H₄³⁺ as a square: a two-sided bound from Temple's inequality, with the next level bounded by Sturmians

An electron moves around these fixed nuclei, with positions (x, y, z) in bohr:
  1: charge 1 at (1.4, 1.4, 0)
  2: charge 1 at (−1.4, 1.4, 0)
  3: charge 1 at (−1.4, −1.4, 0)
  4: charge 1 at (1.4, −1.4, 0)
E is the ground-state energy. In atomic units, without the constant repulsion between the nuclei, H = −∇²/2 + V, where V is the sum over the nuclei of −(charge)/(distance from the nucleus). Write Δ for ∇².
A variational calculation with many Gaussians gives E ≈ −1.6776 (computed). It guides the search, but the proof does not rely on it. The task is to bound E from both sides, without a basis set. Proved bounds are rounded outwards at each step, and the window comes from the printed bounds.

Let E₁ be the next level among states that are even in x, y and z, as the lowest one is. On these states (H − E)(H − E₁) ≥ 0, as no level lies between. For a trial state with mean ⟨H⟩ < E₁ and variance σ² = ⟨H²⟩ − ⟨H⟩², that gives
  ⟨H⟩ − σ²/(E₁ − ⟨H⟩) ≤ E ≤ ⟨H⟩ (Temple's inequality).
E₁ may be replaced by a proved lower bound that is still above ⟨H⟩, but not by a variational estimate, which is too high. So first bound E₁ from below.

Let T = (k² − ∇²)/2. By the Birman–Schwinger principle, H has as many levels below −k²/2 as −kT⁻¹V has eigenvalues above k. For one nucleus of charge Z, that operator's eigenvalues are Z/n, and its eigenfunctions are the Sturmians of shell n, which are hydrogen-like orbitals that all have the exponent k. Keep the shells n ≤ N on each nucleus, and raise its other eigenvalues to Z/(N + 1). In the inner product ⟨f|T|g⟩, that gives
  −kT⁻¹V ≤ C + F,
where the number C is the sum of Z/(N + 1) over the nuclei, and F is the sum of Z(1/n − 1/(N + 1)) times the projection on each shell that is kept. F has finite rank, so its eigenvalues are those of a small matrix of the Sturmians' overlaps. These are polynomials times exponentials, such as (1 + kR) exp(−kR) for two 1s Sturmians a distance R apart. If C plus F's second largest eigenvalue on these states is at most k, then E₁ ≥ −k²/2. Here are the smallest such k, rounded up, as shells are added:
  N | size of the matrix | C | k | F's two largest eigenvalues | −k²/2, rounded down
  1 | 1 | 2.000 | 2.01 | 0.525 and no other | −2.03
  2 | 4 | 1.333 | 1.63 | 0.800, 0.289 | −1.33
  3 | 10 | 1.000 | 1.43 | 1.143, 0.426 | −1.03
At k = 1.43, the condition was verified in interval arithmetic, which proves E₁ ≥ −1.03.

Terms that are alike share a coefficient, and are written as sums:
  Σ is over all the nuclei
  Σ_K is over the pairs (1, 2), (1, 4), (2, 3) and (3, 4), 2.8 apart
  Σ_L is over the pairs (1, 3) and (2, 4), 4.0 apart
  Σ_T is over the triples (1, 2, 3), (1, 4, 3), (2, 1, 4) and (2, 3, 4)
Inside a sum, a, b and d are the electron's distances from the first, second and third nucleus. So |∇a| = 1 and Δa = 2/a, and c = ∇a·∇b is the cosine of the angle between the directions to the two nuclei. Also r² = x² + y² + z².

Now take ψ = P, with P a combination of Slater-like functions, so that Hψ = VP − ΔP/2. The variance is the mean square of Hψ/ψ − ⟨H⟩, the deviation of the local energy. The tables of regions show where that is large, but do not steer the search. Each round scans a fixed list of functions, with exponents and constants sized from the variational calculation, skipping any that are nearly combinations of those in use. Of the candidates that do not raise ⟨H⟩ too far, it keeps the one that gives the least σ². The others shown are sampled afterwards, favouring a low σ² or ⟨H⟩ but leaving out near-ties with the one kept. These rounds are only computed, and the last state is then treated rigorously.

Using the computed E, draw an exponent at random near 0.9√(−2E), and round it. Start with equal orbitals on all the nuclei, P = Σ(exp(−1.8a)).
Then ⟨H⟩ ≈ −1.37 and σ² ≈ 1.8. Temple's correction is about 1.8/0.34 ≈ 5.3.

Round 1. The variance comes from these regions:
  region | probability | share of σ² | mean deviation there
  within 1 of a nucleus | 64% | 88% | 0.4
  elsewhere | 36% | 12% | −0.7
Some of the candidates have these Laplacians:
  f = Σ_K(exp(−0.9a − 0.9b)/(a + b)), Δf = Σ_K((−1.8/(a(a + b)) − 1.8/(b(a + b)) + 1.62(1 + c)/(a + b) − 2/(a(a + b)²) − 2/(b(a + b)²) + 3.6(1 + c)/(a + b)² + 4(1 + c)/(a + b)³) exp(−0.9a − 0.9b)).
  f = r² exp(−1.8√(2 + r²)), Δf = (6 + 3.24r⁴/(2 + r²) + 1.8r⁴/((2 + r²)√(2 + r²)) − 12.6r²/√(2 + r²)) exp(−1.8√(2 + r²)).
  f = Σ_K((a + b) exp(−0.9a − 0.9b)), Δf = Σ_K((2/a − 1.8(a + b)/a + 2/b − 1.8(a + b)/b − 3.6(1 + c) + 1.62(1 + c)(a + b)) exp(−0.9a − 0.9b)).
  f = Σ_L(exp(−1.44a − 0.36b) + exp(−0.36a − 1.44b)), Δf = Σ_L((−2.88/a − 0.72/b + 0.1296(17 + 8c)) exp(−1.44a − 0.36b) + (−0.72/a − 2.88/b + 0.1296(17 + 8c)) exp(−0.36a − 1.44b)).
With the coefficients that minimize σ² for each of the 60 candidates, the results include:
  function | its coefficient | ⟨H⟩ | σ²
  Σ_K(exp(−0.9a − 0.9b)/(a + b)) | 160000 | −1.5868 | 0.260
  Σ_K(exp(−1.8b)/(5 + a) + exp(−1.8a)/(5 + b)) | no gain (meaning under about 1%)
  r² exp(−1.8√(2 + r²)) | 9.0 | −1.5622 | 0.186
  Σ_T(exp(−0.6a − 0.6b − 0.6d)) | 17 | −1.6518 | 0.0309
  Σ_K((a + b) exp(−0.9a − 0.9b)) | 2.9 | −1.6729 | 0.00653
  Σ_L(exp(−1.44a − 0.36b) + exp(−0.36a − 1.44b)) | −8.6 | −1.6568 | 0.0469
Keep Σ_K((a + b) exp(−0.9a − 0.9b)). Rounded, P = Σ(exp(−1.8a)) + 3 Σ_K((a + b) exp(−0.9a − 0.9b)).
Then ⟨H⟩ ≈ −1.673 and σ² ≈ 0.0066. Temple's correction is about 0.0066/0.64 ≈ 0.010.

Round 2. The variance comes from these regions:
  region | probability | share of σ² | mean deviation there
  within 1 of a nucleus | 32% | 30% | −0.05
  in between | 67% | 69% | 0.02
  over 3 from every nucleus | 1% | 1% | 0.07
Some of the candidates have these Laplacians:
  f = Σ_K((a + b)² exp(−0.9a − 0.9b)), Δf = Σ_K((4(a + b)/a − 1.8(a + b)²/a + 4(a + b)/b − 1.8(a + b)²/b + 4(1 + c) − 7.2(1 + c)(a + b) + 1.62(1 + c)(a + b)²) exp(−0.9a − 0.9b)).
  f = Σ_L(exp(−0.9a − 0.9b)/(a + b)), Δf = Σ_L((−1.8/(a(a + b)) − 1.8/(b(a + b)) + 1.62(1 + c)/(a + b) − 2/(a(a + b)²) − 2/(b(a + b)²) + 3.6(1 + c)/(a + b)² + 4(1 + c)/(a + b)³) exp(−0.9a − 0.9b)).
With the coefficients that minimize σ² for each of the 59 candidates, the results include:
  function | its coefficient | ⟨H⟩ | σ²
  Σ_L(exp(−1.44a − 0.36b) + exp(−0.36a − 1.44b)) | 23 | −1.6768 | 0.00180
  Σ_K((a + b)² exp(−0.9a − 0.9b)) | −0.21 | −1.6751 | 0.00427
  Σ_T(abd exp(−0.6a − 0.6b − 0.6d)) | −0.19 | −1.6742 | 0.00475
  Σ_K(exp(−1.8b)/(5 + a) + exp(−1.8a)/(5 + b)) | −7.1 | −1.6743 | 0.00515
  Σ_L(exp(−0.9a − 0.9b)/(a + b)) | 27 | −1.6763 | 0.00298
Keep Σ_L(exp(−1.44a − 0.36b) + exp(−0.36a − 1.44b)). Rounded, P = Σ(exp(−1.8a)) + 11 Σ_K((a + b) exp(−0.9a − 0.9b)) + 23 Σ_L(exp(−1.44a − 0.36b) + exp(−0.36a − 1.44b)).
Then ⟨H⟩ ≈ −1.6768 and σ² ≈ 0.0018. Temple's correction is about 0.0018/0.65 ≈ 0.0028.

Round 3. The variance comes from these regions:
  region | probability | share of σ² | mean deviation there
  within 1 of a nucleus | 33% | 44% | −0.009
  in between | 66% | 55% | 0.004
  over 3 from every nucleus | 1% | 1% | 0.03
Some of the candidates have these Laplacians:
  f = Σ_L(ab exp(−1.5a − 1.5b)), Δf = Σ_L((2a/b + 2b/a − 6a − 6b + 2c + 4.5ab − 3ac − 3bc + 4.5abc) exp(−1.5a − 1.5b)).
  f = exp(−3√(2 + r²)), Δf = (9r²/(2 + r²) + 3r²/((2 + r²)√(2 + r²)) − 9/√(2 + r²)) exp(−3√(2 + r²)).
  f = Σ_L(b² exp(−1.8a) + a² exp(−1.8b)), Δf = Σ_L((6 − 3.6b²/a + 3.24b² − 7.2bc) exp(−1.8a) + (6 − 3.6a²/b + 3.24a² − 7.2ac) exp(−1.8b)).
  f = Σ_L(b exp(−1.8a) + a exp(−1.8b)), Δf = Σ_L((2/b − 3.6b/a + 3.24b − 3.6c) exp(−1.8a) + (2/a − 3.6a/b + 3.24a − 3.6c) exp(−1.8b)).
With the coefficients that minimize σ² for each of the 58 candidates, the results include:
  function | its coefficient | ⟨H⟩ | σ²
  Σ_L(ab exp(−1.5a − 1.5b)) | 24 | −1.67719 | 9.71×10⁻⁴
  exp(−3√(2 + r²)) | 18 | −1.67694 | 0.00162
  Σ_L(b² exp(−1.8a) + a² exp(−1.8b)) | −0.040 | −1.67729 | 5.69×10⁻⁴
  Σ_L(b exp(−1.8a) + a exp(−1.8b)) | −0.19 | −1.67735 | 4.51×10⁻⁴
Keep Σ_L(b exp(−1.8a) + a exp(−1.8b)). Rounded, P = Σ(exp(−1.8a)) − 0.74 Σ_K((a + b) exp(−0.9a − 0.9b)) − 4 Σ_L(exp(−1.44a − 0.36b) + exp(−0.36a − 1.44b)) − 0.19 Σ_L(b exp(−1.8a) + a exp(−1.8b)).
Then ⟨H⟩ ≈ −1.67736 and σ² ≈ 4.5×10⁻⁴. Temple's correction is about 4.5×10⁻⁴/0.65 ≈ 6.9×10⁻⁴.

Round 4. The variance comes from these regions:
  region | probability | share of σ² | mean deviation there
  within 1 of a nucleus | 33% | 22% | 0.006
  in between | 66% | 76% | −0.003
  over 3 from every nucleus | 1% | 2% | 0.004
Some of the candidates have these Laplacians:
  f = Σ_L((a − b)² exp(−0.9a − 0.9b)), Δf = Σ_L((4(a − b)/a − 1.8(a − b)²/a − 4(a − b)/b − 1.8(a − b)²/b + 4(1 − c) + 1.62(1 + c)(a − b)²) exp(−0.9a − 0.9b)).
  f = Σ_K(ab exp(−3a − 3b)), Δf = Σ_K((2a/b + 2b/a − 6a(2 + c) − 6b(2 + c) + 2c + 18ab(1 + c)) exp(−3a − 3b)).
  f = Σ_L(exp(−0.9a − 1.8b) + exp(−1.8a − 0.9b)), Δf = Σ_L((−1.8/a − 3.6/b + 4.05 + 3.24c) exp(−0.9a − 1.8b) + (−3.6/a − 1.8/b + 4.05 + 3.24c) exp(−1.8a − 0.9b)).
  f = z² exp(−3√(5 + r²)), Δf = (2 + 9r²z²/(5 + r²) + 3r²z²/((5 + r²)√(5 + r²)) − 21z²/√(5 + r²)) exp(−3√(5 + r²)).
With the coefficients that minimize σ² for each of the 52 candidates, the results include:
  function | its coefficient | ⟨H⟩ | σ²
  Σ_L((a − b)² exp(−0.9a − 0.9b)) | 0.11 | −1.67744 | 3.80×10⁻⁴
  Σ_K(ab exp(−3a − 3b)) | −10 | −1.67733 | 4.20×10⁻⁴
  Σ_L(exp(−0.9a − 1.8b) + exp(−1.8a − 0.9b)) | 0.65 | −1.67735 | 4.41×10⁻⁴
  z² exp(−3√(5 + r²)) | −10 | −1.67743 | 3.94×10⁻⁴
  Σ_L(ab exp(−1.5a − 1.5b)) | −2.2 | −1.67745 | 3.60×10⁻⁴
  Σ_T((a + b + d) exp(−0.6a − 0.6b − 0.6d)) | −0.14 | −1.67752 | 2.76×10⁻⁴
Keep Σ_T((a + b + d) exp(−0.6a − 0.6b − 0.6d)). Rounded, P = Σ(exp(−1.8a)) − 0.66 Σ_K((a + b) exp(−0.9a − 0.9b)) − 4 Σ_L(exp(−1.44a − 0.36b) + exp(−0.36a − 1.44b)) − 0.2 Σ_L(b exp(−1.8a) + a exp(−1.8b)) − 0.144 Σ_T((a + b + d) exp(−0.6a − 0.6b − 0.6d)).
Then ⟨H⟩ ≈ −1.67752 and σ² ≈ 2.8×10⁻⁴. Temple's correction is about 2.8×10⁻⁴/0.65 ≈ 4.3×10⁻⁴.
One more round finds a smaller σ², but it is below the search's preset floor on σ², so that state is not kept, and the search stops.

For the last state kept, integration with interval arithmetic on boxes, with separate bounds at the nuclei and far away, gives −1.677552 ≤ ⟨H⟩ ≤ −1.677481 and σ² ≤ 2.82×10⁻⁴. Temple's correction is at most 2.82×10⁻⁴/0.647 ≤ 4.36×10⁻⁴, which proves −1.677988 ≤ E ≤ −1.677481, a window of 5.1×10⁻⁴.